Moment hierarchy for a compass–Heisenberg-type model on a bond-depleted triangular lattice, K = (−1, −1), J = 0.2

Spins 1/2 with Pauli matrices σ = (X, Y, Z) sit on an infinite triangular lattice with 1/6 of its bonds removed. Its 2D cell has two sites (A, B), and A(1,0) is A shifted by (1,0) cells. Each cell's five bonds form two symmetry classes:
class 1, K₁ = −1: x-bond A–A(1,0) (making chains)
class 2, K₂ = −1: y-bonds A–B(0,1), A–B(1,1); z-bonds A–B, A–B(1,0) (making a connected net)
H = Σ K σᵞᵢσᵞⱼ + J Σ σᵢ·σⱼ counts each bond once, with J = 0.2. Here γ is the bond's own axis. Bound the ground-state energy per site, e.

Bounds and proved ranges are rounded outwards (lower ends down, upper ends up). Gaps and percentages come from the printed numbers.

Let k₁, k₂ be the means of ⟨σᵞσᵞ⟩ over each class and c₁, c₂ those of ⟨σ·σ⟩ over each class. Then e = −0.5 k₁ − 2k₂ + 0.1 c₁ + 0.4 c₂. A symmetry that permutes the bonds' axes permutes X, Y and Z with them, by a rotation that includes time reversal if the permutation is odd. One bond is diagonal in Bell states, with levels 0.4, 1.2, −0.8, −0.8. Term by term, e ≥ −(5/2) × 0.8 = −2.0000.

Any state bounds e from above. These repeat a unit along the given cell vectors, perhaps with commuting or disjoint gates on top, so that interval arithmetic can evaluate them on the infinite lattice.
optimized unit | repeated by | e ≤
four unentangled spins | (1,0) (0,2) | −0.9152
four spins with 10 commuting gates exp(−iθSᶻSᶻ), one a bond, in local axes | (1,0) (0,2) | −1.0027
one 16-site cluster | (4,0) (1,2) | −0.9798
one 16-site cluster joined by four 4-site gates | (4,0) (1,2) | −1.0072

The matrix ⟨P†Q⟩ over any list of operators is positive semidefinite in every state. A ground state averaged over symmetries keeps its energy, so entries can be equated under translations and 4 point operations, and many vanish or coincide by spin symmetries and time reversal. Optimizing over the remaining entries, or moments, is a semidefinite program, whose dual certificate is verified in interval arithmetic. Lists are centred on A and B, with 1 included, and reach is the sum of an operator's sites' distances from the centre, in bonds. For example, with A, A(1,0), B(0,1), B as sites 0 to 3, the matrix's real part includes
P \ Q | X₀ | X₁ | X₂ | iZ₀Y₂ | iZ₀Y₃
X₀ | 1 | k₁ | ⟨X₀X₂⟩ | k₂ | ⟨Y₀Y₃⟩
X₁ | k₁ | 1 | ⟨X₁X₂⟩ | 0 | 0
X₂ | ⟨X₀X₂⟩ | ⟨X₁X₂⟩ | 1 | −⟨Y₀Y₃⟩ | 0
iZ₀Y₂ | k₂ | 0 | −⟨Y₀Y₃⟩ | 1 | ⟨Y₂Y₃⟩
iZ₀Y₃ | ⟨Y₀Y₃⟩ | 0 | 0 | ⟨Y₂Y₃⟩ | 1

rung | operators added (how many at each centre) | moments | e ≥ | relative gap to −1.0072 | uncertified k₁, k₂, c₁, c₂ | seconds
1 | X, Y, Z to reach 1 (21+15); H's own bond strings to reach 1 (18+12) | 20 | −1.1446 | 14% | 0.47, 0.55, 0.91, 0.23 | <0.1
2 | X, Y, Z to reach 2 (57+51); H's own bond strings to reach 2 (30+18) | 123 | −1.1289 | 12% | 0.47, 0.55, 0.97, 0.28 | <0.1
3 | other Pauli strings on bonds to reach 2 (60+36) | 194 | −1.0836 | 7.6% | 0.45, 0.51, 0.94, 0.17 | <0.1
4 | products of spins two steps apart to reach 2 (207+144) | 1179 | −1.0561 | 4.9% | 0.38, 0.52, 0.91, 0.19 | 0.7
5 | three-spin products to reach 2 (405+162) | 1179 | −1.0476 | 4.0% | 0.36, 0.52, 0.92, 0.20 | 0.8
6 | H's own bond strings to reach 4 (108+90); other Pauli strings on bonds to reach 4 (216+180) | 3998 | −1.0331 | 2.6% | 0.35, 0.51, 0.94, 0.17 | 16
Three-spin products live on connected triples.

Starting from rung 5's −1.0476, each group of operators is either dropped or extended by one shell, and the extensions' gains were used to choose rung 6:
operators | e ≥ if dropped | next reach (how many) | moments | e ≥ if extended
X, Y, Z | −1.0476 | 3 (111+105) | 2888 | −1.0453
H's own bond strings | −1.0476 | 3 (72+66) | 1804 | −1.0389
other Pauli strings on bonds | −1.0476 | 3 (144+132) | 1995 | −1.0352
products of spins two steps apart | −1.0544 | not run | – | –
three-spin products | −1.0561 | not run | – | –
Dropping three-spin products costs most, 0.0085 or 21% of that rung's gap. Of the extensions that were run, that of other Pauli strings on bonds gains most, 0.0124 or 31% of that rung's gap. Adding other Pauli strings on bonds gained 0.0453 at first, but none of that is lost by dropping them now.

Rung 6 raises the −2.0000 found by hand to −1.0331, with a separate certificate that isn't printed. So −1.0331 ≤ e ≤ −1.0072, which is 0.0920 to 0.1179 below the unentangled state's −0.9152. Diagonalizing 16 sites with periods (4,0) (0,2) gives an uncertified −1.0148. Minimizing and maximizing a mean under rung 5 and e ≤ −1.0072 bounds it too.
symmetry-averaged mean | rung 6, uncertified | best trial state | proved range
k₁ | 0.347 | 0.232 | 0.076 to 0.679
k₂ | 0.511 | 0.521 | 0.350 to 0.580
c₁ | 0.937 | 0.927 | not run
c₂ | 0.172 | 0.147 | −0.185 to 0.414

At other values of J, rung 5 and a state with commuting gates, its repeating unit and angles chosen afresh for each row, give these bounds, beside the rung's uncertified means:
J | e ≥ | e ≤ | relative gap | k₁ | k₂ | c₁ | c₂
−0.4 | −2.1338 | −2.0945 | 1.9% | 0.12 | 0.56 | 0.97 | 0.94
−0.2 | −1.6709 | −1.6210 | 3.1% | 0.21 | 0.56 | 0.95 | 0.88
0 | −1.2647 | −1.1675 | 8.3% | 0.37 | 0.54 | 0.90 | 0.54
0.4 | −1.1105 | −1.1099 | 0.054% | 0.99 | 0.05 | 0.99 | −0.89
0.6 | −1.4083 | −1.4079 | 0.028% | 0.99 | −0.04 | 1.00 | −1.08
1 | −2.1604 | −2.1380 | 1.0% | 0.89 | −0.17 | 0.92 | −1.26